Certified bond orders and spin densities of a C₁₂H₁₀ non-Kekulé diradical with two squares in the Hubbard model

The molecule is C₁₂H₁₀, with the SMILES [CH2]C([CH2])=CC1=CC(C2=CC=C2)=C1. Its 12 carbons, numbered in that order, have one π orbital each, and the 13 bonds are 1–2–3, 4–5–…–11, 2–4, 5–12, 7–12 and 8–11. The Hamiltonian is H = −t Σ hᵢⱼ + U Σ nᵢ↑nᵢ↓, where hᵢⱼ = Σσ (c†ᵢσ cⱼσ + h.c.) hops along a bond. Here t = 1 and U = 3, so energies are in units of t.

Consider the lowest state of this finite lattice model with 12 π electrons and total spin S = Sᶻ = 1, or the equal mixture if there are several. We bound its expectation values of 12 local operators X, such as h₄₅, Sᶻ₁, n₁↑n₁↓ and S₉·S₁₀. A bond's order is ⟨hᵢⱼ⟩/2.

Bounds are rounded outwards (lower ones down, upper ones up). Ratios and percentages come from the printed numbers.

The Hückel levels are ±2.404, ±2, ±1.646, ±0.715 and 0 (four times), so 12 free electrons leave an open shell, with four in the four orbitals at 0. A Lanczos vector of spin 1 over 627,264 determinants shows that the lowest triplet has ⟨H⟩ ≤ −7.7972, against −7.0785 for the best determinant found, a correlation energy of 0.7187. So that triplet's ⟨X⟩ lies between the least and greatest values over all moments that obey its ceiling on ⟨H⟩, make ⟨A†B⟩ a positive semidefinite matrix, and have ⟨A†Z⟩ = 0 for Z = Σnᵢ − 12 and the total Sᶻ − 1 and S⁺. They are also invariant under particle–hole conjugation and the eight permutations of the atoms that preserve H. A and B run over 1, cᵢσ, nᵢ, nᵢ↑nᵢ↓, cᵢ↑cᵢ↓ and the spins Sᵢ and the families below, together with adjoints, spin-rotated images and i ↔ j.

level | added | moments | ⟨H⟩ ≥ | room under the ceiling | room/correlation energy | seconds for all X
1 | nᵢ↓cᵢ↑ on the 12 atoms | 441 | −8.8375 | 1.0403 | 145% | 4.5
2 | Sᶻᵢcⱼ↑ + S⁻ᵢcⱼ↓ on the 13 bonds | 832 | −8.1811 | 0.3839 | 53% | 14
3 | Sᶻᵢcₖ↑ + S⁻ᵢcₖ↓ on the 14 pairs i, k two bonds apart; c†ᵢσ cⱼσ′ and cᵢσ cⱼσ′ on the 13 bonds | 1958 | −7.9837 | 0.1865 | 26% | 100
4 | stationarity conditions, ⟨[H, A†B]⟩ = 0, true of any eigenstate, for A and B of the form cᵢ↑ or nᵢ↓cᵢ↑ | 2048 | −7.9782 | 0.1810 | 25% | 190

Each end of each interval on ⟨X⟩ has its own verified certificate.

X | level 1 | level 2 | level 3 | level 4 | symmetry-averaged trial state
h₁₂ | [0.09, 1.42] | [0.49, 1.37] | [0.667, 1.297] | [0.788, 1.188] | 1.069
h₂₄ | [−0.46, 1.87] | [0.05, 1.60] | [0.292, 1.407] | [0.416, 1.249] | 0.808
h₄₅ | [−0.40, 1.94] | [0.23, 1.77] | [0.541, 1.631] | [0.656, 1.496] | 1.179
h₅₆ | [−0.05, 1.38] | [0.27, 1.23] | [0.433, 1.104] | [0.531, 1.016] | 0.776
h₈₉ | [−0.08, 1.37] | [0.26, 1.20] | [0.423, 1.087] | [0.522, 0.967] | 0.775
h₄₅ − h₈₉ | [−1.36, 1.58] | [−0.64, 1.18] | [−0.299, 0.961] | [−0.126, 0.776] | 0.404
Sᶻ₁ | [−0.31, 0.50] | [−0.30, 0.47] | [−0.222, 0.436] | [−0.211, 0.400] | 0.322
Sᶻ₉ | [−0.31, 0.47] | [−0.29, 0.41] | [−0.262, 0.367] | [−0.248, 0.342] | −0.126
n₁↑n₁↓ | [0.00, 0.26] | [0.014, 0.164] | [0.028, 0.136] | [0.050, 0.111] | 0.075
n₂↑n₂↓ | [0.01, 0.41] | [0.05, 0.28] | [0.079, 0.234] | [0.123, 0.197] | 0.152
S₂·S₄ | [−0.72, 0.72] | [−0.55, 0.16] | [−0.426, 0.072] | [−0.378, 0.062] | −0.154
S₉·S₁₀ | [−0.74, 0.74] | [−0.54, 0.07] | [−0.439, −0.052] | [−0.408, −0.073] | −0.353

No level proves that bond 4–5 has a higher order than 8–9 or that the spin density on atom 9 is negative, as in the trial state. Subtracting level 4's intervals of h₄₅ and h₈₉ would give [−0.311, 0.974], 1.42 times as wide as bounding the difference itself. Stationarity narrows the intervals by 6% for Sᶻ₉ up to 52% for n₂↑n₂↓.

A worse trial state raises the ceiling. At level 3 the interval for h₈₉ then grows like this:

ceiling raised by | room | interval | width/√room
0 | 0.1865 | [0.423, 1.087] | 1.5
0.2 | 0.3865 | [0.257, 1.195] | 1.5
0.6 | 0.7865 | [0.020, 1.315] | 1.5
3 | 3.1865 | [−0.797, 1.415] | 1.2

From the first row to the third, the width goes as the room to the power 0.46, near the ½ expected if the least energy at fixed ⟨X⟩ is quadratic in ⟨X⟩.